Building Bazley's bound for ¹A′, ³A′ and ³A″ in LiH₂³⁺ (isosceles triangle with apex angle 90°, R = 2.5 bohr)

Two electrons move in the continuum around fixed nuclei: Li and H(2) are each a distance R from H(1), at an angle of 90°, where R = 2.5. In atomic units Ĥ = h₁ + h₂ + 1/r₁₂, with h = −∇²/2 − 3/r_Li − 1/r_H(1) − 1/r_H(2). Energies omit the nuclear repulsion, 1/2.5 + 3/2.5 + 3/3.5355 ≈ 2.449. The point group is Cs, with Li at (1.12, 0, 0), H(1) at (−1.12, −1.12, 0) and H(2) at (−2.24, 1.12, 0). In each of the sectors ¹A′ (totally symmetric), ³A′ and ³A″ (transforming like z), the levels are E₀ ≤ E₁ ≤ …, with each multiplet counted once. Which configurations carry the lower bound on E₀?

Bounds are rounded outwards (lower ones down, upper ones up). Gaps and percentages come from the printed numbers.

The states of h below −0.74 are counted by the eigenvalues above 1 of its Birman–Schwinger kernel. Expanding that in 1950 Sturmians, with a bound on the rest, shows that eigenvalue number 22 is at most 0.973, so there are only 21: 15×a′ + 6×a″. Gaussian orbitals |i⟩ approximate those, and 7×a′ + 2×a″ more, marked °, allow for correlation. Bounds on their residuals prove h ≥ Σ eᵢ|i⟩⟨i| − 0.74(1 − P), where P projects on all 30. These are the main ones used below, with their radius about the centre of charge, their mean inverse distance from each kind of centre (which shows where they sit) and their e:

orbital | √⟨r²⟩ | ⟨1/r_Li⟩ | ⟨1/r_H(1)⟩ | ⟨1/r_H(2)⟩ | e
1a′ | 1.25 | 3.00 | 0.40 | 0.28 | −5.186
2a′ | 1.66 | 0.59 | 0.92 | 0.46 | −2.230
3a′ | 2.01 | 0.66 | 0.46 | 0.45 | −1.838
1a″ | 1.94 | 0.76 | 0.40 | 0.29 | −1.781
4a′ | 2.6 | 0.76 | 0.31 | 0.28 | −1.643
5a′ | 2.4 | 0.55 | 0.43 | 0.80 | −1.611
6a′ | 2.3 | 0.55 | 0.79 | 0.44 | −1.485
2a″ | 2.7 | 0.42 | 0.45 | 0.38 | −1.219
7a′ | 3.2 | 0.38 | 0.43 | 0.31 | −1.112
3a″ | 3.0 | 0.38 | 0.35 | 0.30 | −1.064
4a″ | 3.9 | 0.37 | 0.26 | 0.21 | −0.936
12a′ | 4.7 | 0.38 | 0.21 | 0.18 | −0.856
16a′° | 2.8 | 0.67 | 0.54 | 0.31 | −0.517
7a″° | 2.2 | 1.22 | 0.41 | 0.28 | −0.515
8a″° | 2.7 | 0.88 | 0.39 | 0.27 | −0.349
20a′° | 2.6 | 1.40 | 0.82 | 0.36 | −0.041
22a′° | 2.1 | 2.48 | 0.65 | 0.37 | 0.136

Without repulsion a configuration has its bare energy, the sum of its e. A state with an electron outside P is only known to lie above −5.186 − 0.74 = −5.926, a ceiling on every bound from these orbitals. Bazley's projection restores part of the repulsion: by Cauchy–Schwarz, 1/r₁₂ is at least the operator that is (Q r₁₂ Q)⁻¹ on a set Q of configurations and 0 elsewhere, so that replacement lowers every level. A bound is set either by an eigenvalue of the matrix inside Q or by something left outside. Q starts from the lowest configuration. Each later step adds the lowest one outside if that holds the bound down, and otherwise the one that gains most at that step. The first few give a certificate: with their bare energies D on a diagonal and a rounded matrix M ≥ Q r₁₂ Q, completing squares in D + M⁻¹ − x leaves as many negative ones as there are eigenvalues below x. That is done with the exact M⁻¹ and shown rounded, without terms under 0.0005, and rounding M and x can leave it a little below the table's row for the same configurations. The conclusions use each table's last row, and not these short certificates.

¹A′ has 22·23/2 (a′⊗a′) + 8·9/2 (a″⊗a″) = 289 configurations. From above, 128 correlated Gaussians give −8.6511, which leaves 1.7209 to recover from bare (1a′)².

added to Q | its bare energy | bound set by | E₀ ≥ | recovered
(1a′)² | −5.186 − 5.186 = −10.372 | Q's matrix | −9.002 | 79.6%
1a′ 22a′° | −5.186 + 0.136 = −5.050 | Q's matrix | −8.982 | 80.8%
1a′ 4a′ | −5.186 − 1.643 = −6.829 | Q's matrix | −8.965 | 81.8%
1a′ 5a′ | −5.186 − 1.611 = −6.797 | Q's matrix | −8.949 | 82.7%
1a′ 20a′° | −5.186 − 0.041 = −5.227 | Q's matrix | −8.934 | 83.6%
1a′ 12a′ | −5.186 − 0.856 = −6.042 | Q's matrix | −8.913 | 84.8%
1a′ 2a′ | −5.186 − 2.230 = −7.416 | Q's matrix | −8.900 | 85.5%
all 289 |  | Q's matrix | −8.799 | 91.4%

For the first three, with x = −8.968:

rows of M | rows of M⁻¹, to four decimals | diagonal of D + M⁻¹ − x
0.731  −0.140  −0.138 | 1.4136  0.1289  0.1107 | 0.0096
−0.140  1.619  −0.098 | 0.1289  0.6314  0.0425 | 4.5494
−0.138  −0.098  1.876 | 0.1107  0.0425  0.5434 | 2.6824

The quadratic form is about 4.549(v₂ + 0.028v₁ + 0.009v₃)² + 2.682(v₃ + 0.041v₁)² + 0.0015v₁². Outside Q nothing is below 1a′ 2a′ at −7.416, so E₀ ≥ −8.968, against the table's −8.965.

³A′ has 22·21/2 (a′⊗a′) + 8·7/2 (a″⊗a″) = 259 configurations. From above, 256 correlated Gaussians give −6.9341, which leaves 0.4819 to recover from bare 1a′ 2a′.

added to Q | its bare energy | bound set by | E₀ ≥ | recovered
1a′ 2a′ | −5.186 − 2.230 = −7.416 | 1a′ 3a′ | −7.024 | 81.3%
1a′ 3a′ | −5.186 − 1.838 = −7.024 | Q's matrix | −6.970 | 92.6%
1a′ 5a′ | −5.186 − 1.611 = −6.797 | Q's matrix | −6.965 | 93.6%
1a′ 6a′ | −5.186 − 1.485 = −6.671 | Q's matrix | −6.961 | 94.4%
1a′ 7a′ | −5.186 − 1.112 = −6.298 | Q's matrix | −6.959 | 94.8%
2a′ 4a′ | −2.230 − 1.643 = −3.873 | Q's matrix | −6.957 | 95.2%
1a′ 16a′° | −5.186 − 0.517 = −5.703 | Q's matrix | −6.956 | 95.5%
all 259 |  | Q's matrix | −6.942 | 98.4%

For the first three, with x = −6.967:

rows of M | rows of M⁻¹, to four decimals | diagonal of D + M⁻¹ − x
2.25  −0.11  −0.51 | 0.4631  0.0049  0.0814 | 0.0141
−0.11  2.08  0.50 | 0.0049  0.5018  −0.0866 | 0.4448
−0.51  0.50  2.87 | 0.0814  −0.0866  0.3780 | 0.5480

The quadratic form is about 0.548(v₃ + 0.149v₁ − 0.158v₂)² + 0.431(v₂ + 0.041v₁)² + 0.0013v₁². Outside Q nothing is below 1a′ 4a′ at −6.829, so E₀ ≥ −6.967, against the table's −6.965.

³A″ has 22·8 (a′⊗a″) = 176 configurations. From above, 256 correlated Gaussians give −6.3563, which leaves 0.6107 to recover from bare 1a′ 1a″.

added to Q | its bare energy | bound set by | E₀ ≥ | recovered
1a′ 1a″ | −5.186 − 1.781 = −6.967 | 1a′ 2a″ | −6.405 | 92.0%
1a′ 2a″ | −5.186 − 1.219 = −6.405 | Q's matrix | −6.402 | 92.5%
1a′ 4a″ | −5.186 − 0.936 = −6.122 | Q's matrix | −6.394 | 93.8%
1a′ 8a″° | −5.186 − 0.349 = −5.535 | Q's matrix | −6.387 | 95.0%
1a′ 7a″° | −5.186 − 0.515 = −5.701 | Q's matrix | −6.385 | 95.3%
1a″ 4a′ | −1.781 − 1.643 = −3.424 | Q's matrix | −6.383 | 95.6%
1a″ 5a′ | −1.781 − 1.611 = −3.392 | Q's matrix | −6.382 | 95.8%
all 176 |  | Q's matrix | −6.369 | 97.9%

For the first three, with x = −6.395:

rows of M | rows of M⁻¹, to four decimals | diagonal of D + M⁻¹ − x
1.768  −0.389  −0.417 | 0.5968  0.0709  0.0661 | 0.0248
−0.389  3.037  0.256 | 0.0709  0.3397  −0.0164 | 0.3297
−0.417  0.256  3.493 | 0.0661  −0.0164  0.2954 | 0.5684

The quadratic form is about 0.568(v₃ + 0.116v₁ − 0.029v₂)² + 0.329(v₂ + 0.221v₁)² + 0.0010v₁². Outside Q nothing is below 1a′ 3a″ at −6.250, so E₀ ≥ −6.395, against the table's −6.394.

Taking out of the full Q every configuration with an orbital of one symmetry lowers the bounds by:

orbitals | ¹A′ | ³A′ | ³A″
a′ | 1.573 (to bare (1a′)²) | 0.474 (to bare 1a′ 2a′) | 0.598 (to bare 1a′ 1a″)
a″ | 0.017 | 0.001 | 0.598 (to bare 1a′ 1a″)

The full bounds took 22 s. In the vector that attains each (uncertified), the slack comes from the projected repulsion and from replacing h by e. Those two parts reach from the unrounded bound up to that vector's own true energy, and so need not add up to the gap to the Gaussians' upper bound. That gap is also given relative to the ionization energy (the ion's ground energy, from a separate trial function, less this level's upper bound: −5.184 + 8.651 = 3.467 for ¹A′, −5.184 + 6.934 = 1.750 for ³A′, −5.184 + 6.356 = 1.172 for ³A″).

sector | leading weights | true − projected repulsion | ⟨h₁ + h₂⟩ − bare | gap
¹A′ | (1a′)² 0.979, 1a′ 2a′ 0.0045, 1a′ 4a′ 0.0040 | 1.6383 − 1.4884 = 0.1499 | 0.0183 | 0.1479 (4.3%)
³A′ | 1a′ 2a′ 0.942, 1a′ 5a′ 0.033, 1a′ 6a′ 0.0084 | 0.4369 − 0.4350 = 0.0019 | 0.0069 | 0.0079 (0.45%)
³A″ | 1a′ 1a″ 0.899, 1a′ 2a″ 0.068, 1a′ 4a″ 0.024 | 0.5376 − 0.5286 = 0.0090 | 0.0110 | 0.0127 (1.1%)